Temple's inequality by Wick ordering in two dimensions

A particle in two dimensions has H = −∇² + V with V = x⁴/4 + x²y² + 2y⁴ − x²y/5 + 4x² (ħ²/2m = 1). E₀ is its lowest energy. Enclose E₀ from the mean and variance of H in a Gaussian.

Bounds are rounded outwards (lower ones down, upper ones up), and energy variances are rounded up. Gaps and percentages come from the rounded numbers as printed.

The ground state is unchanged by every reversal of coordinates that keeps V; let E₁ be the next such level. With V₀ = 4x² + 4y²,
  V − V₀ = (1/4)(x² + y² − 1)² + (7/4)(y² − 1)² + (1/2)(xy − x/5)² + 12x²/25 − 2
V₀'s first such excited state is the one that grows as y times its Gaussian, at 2 + 2 + 4 = 8, so E₁ ≥ 8 − 2 = 6 = ρ. If E₁ ≥ ρ, then (H − E₀)(H − ρ) ≥ 0, so a state of mean energy η < ρ and variance σ² gives Temple's bounds η − σ²/(ρ − η) ≤ E₀ ≤ η.

If a Gaussian φ² gives x the variance α, the Wick powers :x²: = x² − α, :x³: = x³ − 3αx and :x⁴: = x⁴ − 6αx² + 3α² are orthogonal, with ⟨(:xⁿ:)²⟩ = n!αⁿ. Mixed powers are their products. In them, the constant term of Hφ/φ is η and the rest gives σ².

Take φ = e^(−x² − y²), with variances (1/4, 1/4). Then
  Hφ/φ = x⁴/4 + x²y² + 2y⁴ − x²y/5 − 4y² + 4
    = (1/4):x⁴: + :x²y²: + 2:y⁴: − (1/5):x²y: + (5/8):x²: − (3/4):y²: − (1/20):y: + 223/64
  σ² = (1/4)²(3/32) + (1/64) + 2²(3/32) + (1/5)²(1/32) + (5/8)²(1/8) + (3/4)²(1/8) + (1/20)²(1/4) ≤ 0.518
with 72% of that from :y⁴:. So η = 223/64 and E₀ ≥ 223/64 − 0.518/(6 − 223/64) > 3.278.

So 3.278 ≤ E₀ ≤ 3.485, a gap of 6.0% of the zero-point energy. Numerically (uncertified) E₀ ≈ 3.4464. On the same scale the lower bound misses it by 4.9%, and the upper by 1.1%.